Heat-bath dynamics of binary sequences without 1101 or 1111

Each site of an infinite chain holds 0 or 1. There may be no string 1101 and no string 1111. A configuration's weight has a factor 1/2 for each 1. At rate 1 each site is redrawn given all the others. Bound the generator's gap Δ in equilibrium.

All bounds are rounded outwards (lower ones down, upper ones up). The percentage width comes from the printed bounds, as does the percentage after “at least”, which is rounded down.

Minus the generator is H = Σhᵢ, with projectors hᵢ = 1 − (conditional average over site i). In each context, with a dot for that site, the odds of 0:1 are
2:1 in 000·000 000·001 000·010 000·011 000·100 000·110 001·000 001·001 001·100 010·000 010·001 010·010 010·011 010·100 010·110 011·000 and 10 more
Elsewhere its value is forced.
The moves connect all fillings of 3 or more sites, so only constants are invariant.

Path coupling gives Δ ≥ κ if a one-site difference between two copies always heals faster, by κ, than it spreads. It spreads to a neighbour at the difference of that neighbour's two flip rates. The worst contexts, one for each net rate:
context | healing rate | spreading rates at offsets −3,−2,−1,1,2,3 | net
000000·000000 | 1 | 0, 0, 0, 0, 0, 0 | 1
000000·001000 | 1 | 0, 0, 0, 1/3, 0, 0 | 2/3
000000·011000 | 1 | 0, 0, 1/3, 1/3, 0, 0 | 1/3
000010·011000 | 1 | 1/3, 0, 1/3, 1/3, 0, 0 | 0
So it fails.

H² is H plus anticommutators, and only nearby ones can be negative. They obey {hᵢ,hⱼ} ≥ −c(hᵢ + hⱼ), with c the largest canonical correlation below 1 between the two sites, given the rest. The leading cases at each distance, one for each nonzero value:
context | joint weights | c²
000··010 | [[2,1], [1,0]] | 1²/(3·1·3·1) = 1/9
001·0·000 | [[2,1], [1,0]] | 1²/(3·1·3·1) = 1/9
000·10·000 | [[2,1], [1,0]] | 1²/(3·1·3·1) = 1/9
So c ≤ 1/3, 1/3 and 1/3 at distances 1, 2 and 3: H² ≥ (1 − 2Σc)H has coefficient −1 and fails.

The transfer matrix on 000, 001, 010, 011, 100, 101, 110, 111 is [[2,1,0,0,0,0,0,0], [0,0,2,1,0,0,0,0], [0,0,0,0,2,1,0,0], [0,0,0,0,0,0,2,1], [2,1,0,0,0,0,0,0], [0,0,2,1,0,0,0,0], [0,0,0,0,2,0,0,0], [0,0,0,0,0,0,2,0]]/2. From x³(8x⁵ − 8x⁴ − 4x³ − 2x − 1) = 0 its top eigenvalue is 1.453, with left vector (1, 0.5000, 0.4507, 0.2253, 0.4534, 0.1550, 0.2084, 0.07752) and right (1, 0.9069, 1, 0.6362, 1, 0.9069, 0.6880, 0.4734). Unrounded, these give P(0000) = 0.24384, P(0001) = 0.11057, P(0010) = 0.12192, P(0011) = 0.03878, P(0100) = 0.10989, P(0101) = 0.04983, P(0110) = 0.03780, P(0111) = 0.01301, P(1000) = 0.11057, P(1001) = 0.05014, P(1010) = 0.03780, P(1011) = 0.01203, P(1100) = 0.05081, P(1110) = 0.01301.

Upper bounds. A test function Σₓe^(ikx)uₓ gives Δ ≤ f/S, its Dirichlet form over its variance, per site. Below, [w] is 1 where the string w occurs and 0 elsewhere. For u = [0] at k = π/3, f sums probability × rate × |change|² over one direction of each move that contributes: (1→0) 0.274 × 2/3 × 1. S is the Fourier sum of the covariances at all distances, and both come from unrounded values. The best few distinct bounds from each length of string, with k the best multiple of π/2 or π/3 for each u:
u | mean | covariance at distance 0, 1, … | k | S | f | Δ ≤
[0] | 0.726 | 0.199, −0.0115, −0.0124 | π/3 | 0.227 | 0.183 | 0.807
[00] | 0.515 | 0.250, 0.0891, −0.0215 | π/3 | 0.3986 | 0.3872 | 0.972
[01] | 0.211 | 0.166, −0.0443, 0.00551 | π | 0.2919 | 0.2506 | 0.859
[010] | 0.160 | 0.134, −0.0255, 0.0123 | π | 0.2132 | 0.1916 | 0.899
[100] | 0.161 | 0.135, −0.0258, −0.0258 | π/2 | 0.189 | 0.209 | 1.11
[0101] | 0.0498 | 0.0473, −0.00248, 0.00931, −0.00248 | π | 0.0780 | 0.0908 | 1.17
Optimizing u on 4, 5, 6, 7, 9 sites (6, 11, 20, 37, 121 parameters, 0.2 s) gives Δ ≤ 0.731, 0.730, 0.729, 0.728, 0.728 at k = 5π/12.

Lower bounds. Let εₘ be the least nonzero level of m consecutive terms with the worst fixed boundary. Terms more than 3 apart commute, so their products are ≥ 0, and ‖h‖ ≤ 1. Squaring the block and adding its translates, as Knabe did, then gives Δ ≥ (mεₘ − 3²)/(m − 3), which no length below makes positive. A semidefinite program also finds a γ for which H² − γH splits into positive m-term pieces and positive distant products, so Δ ≥ γ.
m | largest matrix | εₘ ≥ | that boundary | unknowns in the program | γ | seconds
4 | 14 | 0.5735 | 001…110 | 550 | 0.690 | 0.6
5 | 25 | 0.5523 | 011…110 | 1998 | 0.709 | 4
6 | 45 | 0.5882 | 011…110 | – | not run | 0.05
7 | 82 | 0.5929 | 011…110 | – | not run | 0.08
8 | 149 | 0.5948 | 011…110 | – | not run | 0.3
9 | 270 | 0.5978 | 111…110 | – | not run | 1

So 0.709 ≤ Δ ≤ 0.728, a width of 2.6% of the upper bound. The level ε₉ ≤ 0.5979, with ≈0, ≈0, <1, 1, 1, 1, 23, 54, 20% of its energy on successive terms, lies at least 15% below Δ: the ends put it inside the bulk gap.